Bound states of a waveguide link with two leads

· ← A · · · ·
· · B · · C ·
D E F G H I J
· K L · · M ·
← N · · · · ·

A to N are unit squares. Each arrow continues its row or column to infinity. With hard walls, bound the eigenvalues λₙ of −∇² below the continuum.

Bounds are rounded outwards (lower ones down, upper ones up). Gaps and binding energies come from the printed numbers.

The leads are 1 wide, so the continuum's edge is π² = 9.869604. Hersch's method gives each shared border its own number p, and adds p∫ψ² over that border to the energy on one side and −p∫ψ² on the other, which changes nothing in total. Each piece then separates into intervals with these Robin coefficients at their ends (∞ at walls), and λ₁ is at least the lowest piece's level. The table gives each interval's two coefficients and its ground state, with rounded constants and coordinates measured within the piece, and adds up the exact levels, each rounded down.

piece | x ends: ground state | y ends: ground state | level ≥
A | (2.5, ∞): sin(2.38(1−x)) | (−1.6, ∞): sinh(1.43(1−y)) | 5.66 − 2.04 = 3.62
B | (∞, ∞): sin(πx) | (−2.5, 1.6): cosh(2.51(1−y) + 0.76) | 9.86 − 6.29 = 3.57
C | (∞, ∞): sin(πx) | (−2.5, ∞): sinh(2.46(1−y)) | 9.86 − 6.08 = 3.78
D | (∞, −2.5): sinh(2.46x) | (∞, ∞): sin(πy) | −6.08 + 9.86 = 3.78
E | (2.5, −0.4): sin(0.797x + 0.31) | (0.3, ∞): sin(1.74(1−y)) | 0.63 + 3.03 = 3.66
F | (0.4, 2.5): sin(1.36(1−x) + 0.50) | (0.3, 2.5): sin(1.31(1−y) + 0.48) | 1.84 + 1.72 = 3.56
G | (−2.5, 2.4): cosh(2.50(1−x) + 1.9) | (∞, ∞): sin(πy) | −6.26 + 9.86 = 3.60
H | (−2.4, 0.6): cosh(2.42(1−x) + 0.25) | (∞, ∞): sin(πy) | −5.88 + 9.86 = 3.98
I | (−0.6, 2.5): sin(0.493(1−x) + 0.19) | (2.5, 2.5): cos(1.86y − 0.93) | 0.24 + 3.46 = 3.70
J | (−2.5, ∞): sinh(2.46(1−x)) | (∞, ∞): sin(πy) | −6.08 + 9.86 = 3.78
K | (∞, 0.3): sin(1.74x) | (1.6, −0.3): sin(0.752y + 0.44) | 3.03 + 0.56 = 3.59
L | (−0.3, ∞): sin(1.35(1−x)) | (∞, −0.3): sin(1.35y) | 1.82 + 1.82 = 3.64
M | (∞, ∞): sin(πx) | (∞, −2.5): sinh(2.46y) | 9.86 − 6.08 = 3.78
N | (2.5, ∞): sin(2.38(1−x)) | (∞, −1.6): sinh(1.43y) | 5.66 − 2.04 = 3.62

The leads at A and N, with p = −2.5, have π² − 2.5² ≥ 3.61. So λ₁ ≥ 3.56.

Cutting off a lead 1.5 widths down with a Robin wall of coefficient κ leaves a tail that costs at least its threshold minus κ². So λₙ is at least the smaller of that and the cut region's n-th level, which finite elements bound by Lehmann–Goerisch. The same functions, with tails that decay at the rate κ, give upper bounds. Binding is the edge minus the upper bound.

n | κ | lower | upper | binding/edge | gap/binding
1 | 2.418 | 4.02011 | 4.02015 | 59.3% | 0.00068%
2 | 1.807 | 6.59993 | 6.60023 | 33.1% | 0.0092%
3 | 1.422 | 7.84468 | 7.84492 | 20.5% | 0.012%
4 | 0.7916 | 9.24247 | 9.24275 | 6.35% | 0.045%
5 | 0.6257 | 9.47755 | 9.47794 | 3.97% | 0.10%

Neumann cuts at the arrows' tails leave level 6 at or above 10.51, so exactly five levels lie below the edge. The maps give the trial probabilities in percent (uncertified), with the sign of ψ, or ± where both signs matter.

n = 1, with under 1% in the leads:
 ·  · <1  ·  ·  ·  ·
 ·  ·  1  ·  · <1  ·
 1 23 32  1 <1 <1 <1
 · 22 19  ·  · <1  ·
 ·  1  ·  ·  ·  ·  ·

n = 2, with under 1% in the leads (rounding makes the sum 99%):
  ·   ·  <1   ·   ·   ·   ·
  ·   ·  <1   ·   ·  +7   ·
 <1  <1  <1  <1  +9 +69  +7
  ·  <1  <1   ·   ·  +7   ·
  ·  <1   ·   ·   ·   ·   ·

n = 3, with 3% in the leads:
  ·   ·  +2   ·   ·   ·   ·
  ·   ·  +9   ·   ·  <1   ·
 −1  ±4 +34  +8  <1  <1  <1
  · −25  ±3   ·   ·  <1   ·
  · −11   ·   ·   ·   ·   ·

n = 4, with 30% in the leads:
  ·   · +32   ·   ·   ·   ·
  ·   · +13   ·   ·  <1   ·
 −1  −4  ±1  <1  <1  <1  <1
  ·  +5  <1   ·   ·  <1   ·
  · +14   ·   ·   ·   ·   ·

n = 5, with 26% in the leads:
  ·   · +14   ·   ·   ·   ·
  ·   ·  +3   ·   ·  <1   ·
 +5 +19  −7  −5  −1  <1  <1
  ·  ±4  −2   ·   ·  <1   ·
  · −14   ·   ·   ·   ·   ·